Ground-state energy of a 3:1:1 mixture of parallel dipoles with Z = 2, 3 and 12 in 2 dimensions

Classical parallel dipoles of the species P, Q and R, with moments Z = 2, 3 and 12, fill a plane in the proportions 3:1:1. The pair energy is Z_i Z_j/r³. The dipoles are normal to the plane, and there is one per unit area on average. Bound E₀, the infimum of the energy per formula unit P₃QR over all periodic arrangements, with any cell.

Bounds are rounded outwards (lower ones down, upper ones up). Gaps and other differences come from the printed bounds.

Write 1/r³ = (2/√π) ∫ √τ exp(−τr²) dτ. Each Gaussian is nonnegative and so is its transform, so it contributes at least the larger of 0 and ½[(441/5)π/τ − 165], from the mean density and ΣZ² = 165. They cross at τ = (147/275)π. Integrating gives Onsager's smearing bound, E₀ ≥ (4π/3) × 165 × (147/275)^(3/2) ≥ 270.1.

A crystal with the energy ε per particle at density 1 has ερ^(3/2) at density ρ. Coexisting crystals at equal pressure then have the mean energy ⟨ε^(2/5)⟩^(5/2), so the table gives ε^(2/5). It has the pure crystals and the best compounds tried (overall or for this composition), whose free parameters are tuned within a range.
formula | structure type | if unmixed | change | value, at most
P | triangular | – | – | 3.162470
Q | triangular | – | – | 4.374208
R | triangular | – | – | 13.260117
PR | checkerboard | 8.211294 | −0.085 | 8.126324
PQR | three-sublattice | 6.932265 | −0.061 | 6.871561
P₂R | double rows (b/a = 2.54) | 6.528352 | −0.096 | 6.432146
P₂R | centred honeycomb | 6.528352 | −0.080 | 6.448455
Q₂R | double rows (b/a = 2.58) | 7.336178 | −0.066 | 7.270650
P₄R | squares in squares | 5.181999 | −0.079 | 5.102707
Q₄R | squares in squares | 6.151390 | −0.055 | 6.096634
The lowest combination with the right composition is (3/4) P₄R + (1/4) Q₄R, with E ≤ 331.21. Here P₄R is p4mm with a = 2.184, R at (0, 0), P at (0.224, 1/2). Here Q₄R is p4mm with a = 2.387, R at (0, 0), Q at (0.214, 1/2).

More generally, replace each pair energy by a smooth h_ij(r) that is no larger. If the matrix of Fourier transforms ĥ_ij(k) is positive semidefinite, the sum of h over all pairs and self-pairs is a sum of squares over k, so keeping k = 0 alone gives E₀ ≥ [Σ n_i n_j ĥ_ij(0)/5 − Σ n_i h_ii(0)]/2, where n = 3, 1, 1. A semidefinite program takes h_ij as a Gaussian-smoothed pair energy plus a polynomial in r² times a Gaussian, and interval arithmetic verifies it. Its dual is the relaxed optimum, a set of neighbour shells (uncertified, and counted only above 0.02 neighbours) that no crystal need have. The table has the nearest shell of the pairs with R. Gaps are relative to the size of the upper bound.
method | R around P | R around Q | R around R | lower bound | gap | seconds (per Gaussian width)
Gaussians | – | – | – | 270.1 | 18% | –
degree 3 | 3.23 at 1.31 | 1.9 at 1.42 | – | 326.92 | 1.3% | 0.8
degree 7 | 2.39 at 1.23 | 1.64 at 1.31 | – | 329.55 | 0.50% | 1.9
degree 15 | 2.4 at 1.22 | 1.28 at 1.30 | 5.82 at 2.32 | 329.74 | 0.44% | 3.8
degree 25 | 2.36 at 1.22 | 1.39 at 1.30 | 5.36 at 2.31 | 329.75 | 0.44% | 12
So 329.75 ≤ E₀ ≤ 331.21. For comparison, P₄R has 2 P around P at 0.85, 2 R around P at 1.20 and 4 R around R at 2.18; Q₄R has 2 Q around Q at 0.97, 2 R around Q at 1.30 and 4 R around R at 2.39.

Do the species mix? For one species with Z = 1 at density 1, the same method proves an energy ε of at least 4.4463725 per particle. By scaling, a fully separated state, whatever its crystals, has E ≥ 5[Σ n (Z²ε)^(2/5)/5]^(5/2) ≥ 342.64, and the pure crystals above give E ≤ 342.65. The combination above is lower, so mixing saves between 11.43 and 12.9 per formula unit.